Zero-range trimers of one atom each of ¹⁷⁴Yb, ⁸⁸Sr and ⁸⁷Rb

One atom each of ¹⁷⁴Yb, ⁸⁸Sr and ⁸⁷Rb are at rest in the continuum, with orbital angular momentum L = 0. Units are such that ħ²/2m = 1/2, 87/88 and 1. The ¹⁷⁴Yb–⁸⁷Rb and ⁸⁸Sr–⁸⁷Rb pairs alone have zero-range s-wave forces, which act only while the third particle's wave number q is below Λ = 1. The scattering length is a₁ = −50, −200, −1000, ∞, 1000, 300 or 10 for the first, with a₂ = ∞. Enclose the trimers' energies E = −B.

Bounds and ranges are rounded outwards (lower ends down, upper ends up), with λ and each entry of Schur's maximum rounded up. Percentage excesses come from the printed bounds.

Counting levels. Below the dimer threshold, the number of levels under −B equals the number of eigenvalues above 1 of the Skorniakov–Ter-Martirosian kernel K(q, q′) on 0 < q < Λ (Birman–Schwinger). With k = ħ²/2m, a pair ij and its spectator l have kinetic energy κp² + νq², where κ = kᵢ + kⱼ and ν = kₗ + kᵢkⱼ/κ, and d(q) is the pair's inverse scattering amplitude. Passing a particle k from a pair κ to a pair κ′ contributes w/(π sin φ) times the Legendre function Q₀(z) = artanh(1/z), where sin φ = k/√(κκ′) and w counts the exchanges:
¹⁷⁴Yb–⁸⁷Rb has κ = 3/2 and ν ≈ 1.322, so d₁(q) = √(0.8813q² + (2/3)B) − 1/a₁;
⁸⁸Sr–⁸⁷Rb has κ = 175/88 and ν ≈ 0.9971, so d₂(q) = √(0.5014q² + (88/175)B) − 1/a₂;
w = 1 and sin φ ≈ 0.5790 give K₁₂ ≈ 0.5498 Q₀[((175/88)q² + (3/2)q′² + B)/(2qq′)]/√(d₁(q) d₂(q′)).
K is symmetric, and its other blocks vanish. These decimals are rounded, and everything is calculated from the unrounded κ, ν and sin φ.

Scale invariance. At B = 1/a = 0 and without the cut-off, each block multiplies q^(is − 1/2) by 2w sinh(φs)/[s sin 2φ cosh(πs/2)], with q measured in units of √κ. At s = 0 these form the matrix [0, 1.3081; 1.3081, 0], whose top eigenvalue is at most λ = 1.309. It falls to 1 at s₀ ∈ [0.50336, 0.50337], so when every a is infinite there is an Efimov tower, with energy ratios tending to exp(2π/s₀) ≈ 2.64×10⁵. Since Q₀ is positive and falls as B grows, Schur's test rules out levels below −B if d(q) ≥ λq√(ν/κ) for all q < Λ. Take a₁ = 300, where the threshold is at B ≈ 1.667×10⁻⁵. The worst q is Λ, so B ≤ max of κ(λΛ√(ν/κ) + 1/a)² − νΛ², that is of 0.956 and 0.712.

Sharper tests. A trace of K² or K⁴ below 1 also excludes levels. For two-sided bounds, K is interpolated at n Gauss points on each of about 10 panels (more at shallower depths). Analyticity bounds the error in the Hilbert–Schmidt norm by a δ ∝ 3⁻ⁿ, and no eigenvalue moves by more. For the lowest level:
test | B ≥ | B ≤ | its excess over the best lower bound | time
Schur's test | – | 0.956 | 4.4×10⁵% | <0.01 s
tr K² < 1 | – | 0.0160 | 7297% | 0.06 s
tr K⁴ < 1 | – | 0.00278 | 1185% | 0.08 s
n = 7, δ ≈ 0.28 | – | 0.0234 | 10718% | 0.07 s
n = 10, δ ≈ 0.010 | 0.00017 | 0.00028 | 29% | 0.1 s
n = 14, δ ≈ 0.00013 | 0.0002156 | 0.0002170 | 0.32% | 0.2 s
n = 19, δ ≈ 5.3×10⁻⁷ | 0.000216300 | 0.000216309 | 0.0042% | 0.3 s
At that level K's largest eigenvalues in size are about 1.000, −1.000, 0.516, −0.516 and 0.236; all but the 1 are slack in the traces. As the depth below threshold shrinks, the three highest eigenvalues rise (uncertified; the trace runs over all, unrounded):
depth | first | second | third | tr K²
0.02 | 0.6543 | 0.1738 | 0.0451 | 0.9211
0.002 | 0.8600 | 0.3456 | 0.1275 | 1.756
0.0002 | 0.9999 | 0.5156 | 0.2361 | 2.673
2×10⁻⁵ | 1.106 | 0.6661 | 0.3479 | 3.662
2×10⁻⁶ | 1.182 | 0.7620 | 0.4188 | 4.445
2×10⁻⁸ | 1.233 | 0.8117 | 0.4528 | 4.932
2×10⁻¹⁰ | 1.239 | 0.8167 | 0.4561 | 4.986

The spectrum, with n = 19 (14 for the last column) and up to five levels. Depths are measured from the threshold.
a₁ | threshold B | depths of the levels | any other is shallower than
−50 | 0 | none found | 1×10⁻⁹
−200 | 0 | [2.033×10⁻⁵, 2.034×10⁻⁵] | 1×10⁻⁹
−1000 | 0 | [9.283×10⁻⁵, 9.285×10⁻⁵] | 1×10⁻⁹
∞ | 0 | [0.0001173, 0.0001174] | 1×10⁻⁹
1000 | 1.500×10⁻⁶ | [0.0001427, 0.0001428] | 1×10⁻⁹
300 | 1.667×10⁻⁵ | [0.0001996, 0.0001997] | 2×10⁻⁹
10 | 0.01500 | [0.0001432, 0.0001434] | 2×10⁻⁶